Local energies for the transverse-field Ising model on a graph of five sites and five bonds

The bonds ⟨ij⟩ are 1–2, 1–3, 2–3, 3–4, 4–5. With Pauli matrices, H = Σ J ZᵢZⱼ − Σ h Xᵢ. Enclose the lowest eigenvalue E₀ for
  (a) J = 1; h = 2
  (b) J = −1; h = 1 on sites 3, 4 and 3 elsewhere

Bounds are rounded outwards (lower ones down, upper ones up). Percentages come from the rounded numbers as printed.

(a) No off-diagonal element is positive, so by Perron–Frobenius some ground state is nonnegative and has every symmetry. Up to the site permutation (1 2), and flipping all spins, the amplitudes (with their weights) are ψ₁ on ↑↑↑↑↑ (2), ψ₂ on ↓↑↑↑↑ (4), ψ₃ on ↑↑↓↑↑ (2), ψ₄ on ↑↑↑↓↑ (2), ψ₅ on ↑↑↑↑↓ (2), ψ₆ on ↓↓↑↑↑ (2), ψ₇ on ↓↑↓↑↑ (4), ψ₈ on ↓↑↑↓↑ (4), ψ₉ on ↓↑↑↑↓ (4), ψ₁₀ on ↑↑↓↓↑ (2), ψ₁₁ on ↑↑↓↑↓ (2), ψ₁₂ on ↑↑↑↓↓ (2). The weight w counts the configurations that share an amplitude. H is symmetric for the squared norm Σ wψ², and ⟨H⟩ = Σ wψ(Hψ)/Σ wψ². On the amplitudes, H acts as
  (Hψ)₁ = 5ψ₁ − 4ψ₂ − 2ψ₃ − 2ψ₄ − 2ψ₅
  (Hψ)₂ = −2ψ₁ + ψ₂ − 2ψ₆ − 2ψ₇ − 2ψ₈ − 2ψ₉
  (Hψ)₃ = −2ψ₁ − ψ₃ − 4ψ₇ − 2ψ₁₀ − 2ψ₁₁
  (Hψ)₄ = −2ψ₁ + ψ₄ − 4ψ₈ − 2ψ₁₀ − 2ψ₁₂
  (Hψ)₅ = −2ψ₁ + 3ψ₅ − 4ψ₉ − 2ψ₁₁ − 2ψ₁₂
  (Hψ)₆ = −4ψ₂ + ψ₆ − 2ψ₁₀ − 2ψ₁₁ − 2ψ₁₂
  (Hψ)₇ = −2ψ₂ − 2ψ₃ − ψ₇ − 2ψ₈ − 2ψ₉ − 2ψ₁₂
  (Hψ)₈ = −2ψ₂ − 2ψ₄ − 2ψ₇ − 3ψ₈ − 2ψ₉ − 2ψ₁₁
  (Hψ)₉ = −2ψ₂ − 2ψ₅ − 2ψ₇ − 2ψ₈ − ψ₉ − 2ψ₁₀
  (Hψ)₁₀ = −2ψ₃ − 2ψ₄ − 2ψ₆ − 4ψ₉ − ψ₁₀
  (Hψ)₁₁ = −2ψ₃ − 2ψ₅ − 2ψ₆ − 4ψ₈ − 3ψ₁₁
  (Hψ)₁₂ = −2ψ₄ − 2ψ₅ − 2ψ₆ − 4ψ₇ + 3ψ₁₂
The row sums are −5, −9, −11, −9, −7, −9, −11, −13, −11, −11, −13, −7, so E₀ ≥ −13 (Gershgorin).

For any positive ψ, the lowest level is a weighted average of the entry-by-entry ratios Hψ/ψ, as the overlap of ψ with that nonnegative ground state shows. So the least ratio is a lower bound (Barta), while ⟨H⟩ is an upper bound. ψ = (2, 3, 3, 3, 2, 3, 3, 4, 3, 3, 4, 2) gives Hψ = (−18, −27, −33, −27, −22, −27, −33, −44, −33, −33, −44, −22), with ratios −9, −9, −11, −9, −11, −9, −11, −11, −11, −11, −11, −11. The least gives E₀ ≥ −11, and ⟨H⟩ = (−72 − 324 − 198 − 162 − 88 − 162 − 396 − 704 − 396 − 198 − 352 − 88)/(8 + 36 + 18 + 18 + 8 + 18 + 36 + 64 + 36 + 18 + 32 + 8) = −157/15 ≤ −10.4666.

ψ = (8, 12, 15, 13, 10, 12, 15, 20, 15, 15, 20, 10) gives Hψ = (−84, −128, −161, −133, −106, −126, −159, −210, −159, −155, −214, −100), with ratios of about −10.5, −10.67, −10.73, −10.23, −10.6, −10.5, −10.6, −10.5, −10.6, −10.33, −10.7, −10. The least gives E₀ ≥ −161/15 ≥ −10.7334, and ⟨H⟩ = (−1344 − 6144 − 4830 − 3458 − 2120 − 3024 − 9540 − 16800 − 9540 − 4650 − 8560 − 2000)/(128 + 576 + 450 + 338 + 200 + 288 + 900 + 1600 + 900 + 450 + 800 + 200) = −7201/683 ≤ −10.5431.

Hence −10.7334 ≤ E₀ ≤ −10.5431, a gap of 2.5% of the trial energy's depth below the best unsymmetrized configuration (at −3). Numerically (uncertified) E₀ ≈ −10.5458, so the lower bound has 99% of the slack.

(b) Now
  (Hψ)₁ = −5ψ₁ − 6ψ₂ − ψ₃ − ψ₄ − 3ψ₅
  (Hψ)₂ = −3ψ₁ − ψ₂ − 3ψ₆ − ψ₇ − ψ₈ − 3ψ₉
  (Hψ)₃ = −ψ₁ + ψ₃ − 6ψ₇ − ψ₁₀ − 3ψ₁₁
  (Hψ)₄ = −ψ₁ − ψ₄ − 6ψ₈ − ψ₁₀ − 3ψ₁₂
  (Hψ)₅ = −3ψ₁ − 3ψ₅ − 6ψ₉ − ψ₁₁ − ψ₁₂
  (Hψ)₆ = −6ψ₂ − ψ₆ − 3ψ₁₀ − ψ₁₁ − ψ₁₂
  (Hψ)₇ = −ψ₂ − 3ψ₃ + ψ₇ − 3ψ₈ − ψ₉ − 3ψ₁₂
  (Hψ)₈ = −ψ₂ − 3ψ₄ − 3ψ₇ + 3ψ₈ − ψ₉ − 3ψ₁₁
  (Hψ)₉ = −3ψ₂ − 3ψ₅ − ψ₇ − ψ₈ + ψ₉ − 3ψ₁₀
  (Hψ)₁₀ = −ψ₃ − ψ₄ − 3ψ₆ − 6ψ₉ + ψ₁₀
  (Hψ)₁₁ = −3ψ₃ − ψ₅ − ψ₆ − 6ψ₈ + 3ψ₁₁
  (Hψ)₁₂ = −3ψ₄ − ψ₅ − ψ₆ − 6ψ₇ − 3ψ₁₂
The row sums are −16, −12, −10, −12, −14, −12, −10, −8, −10, −10, −8, −14, so E₀ ≥ −16.

ψ = (6, 4, 3, 3, 5, 4, 3, 2, 3, 3, 2, 4) gives Hψ = (−75, −48, −30, −36, −57, −43, −31, −25, −38, −33, −24, −48), with ratios of about −12.5, −12, −10, −12, −11.4, −10.75, −10.33, −12.5, −12.67, −11, −12, −12. The least gives E₀ ≥ −38/3 ≥ −12.6667, and ⟨H⟩ = (−900 − 768 − 180 − 216 − 570 − 344 − 372 − 200 − 456 − 198 − 96 − 384)/(72 + 64 + 18 + 18 + 50 + 32 + 36 + 16 + 36 + 18 + 8 + 32) = −11.71.

ψ = (16, 10, 6, 8, 13, 9, 6, 5, 8, 7, 5, 9) gives Hψ = (−193, −120, −68, −88, −149, −104, −72, −60, −93, −82, −55, −109), with ratios of about −12.06, −12, −11.33, −11, −11.46, −11.56, −12, −12, −11.625, −11.71, −11, −12.11. The least gives E₀ ≥ −109/9 ≥ −12.1112, and ⟨H⟩ = (−6176 − 4800 − 816 − 1408 − 3874 − 1872 − 1728 − 1200 − 2976 − 1148 − 550 − 1962)/(512 + 400 + 72 + 128 + 338 + 162 + 144 + 100 + 256 + 98 + 50 + 162) ≤ −11.7712.

Hence −12.1112 ≤ E₀ ≤ −11.7712, a gap of 5.0% of the trial energy's depth below the best unsymmetrized configuration (at −5). Numerically E₀ ≈ −11.7816, so the lower bound has 97% of the slack.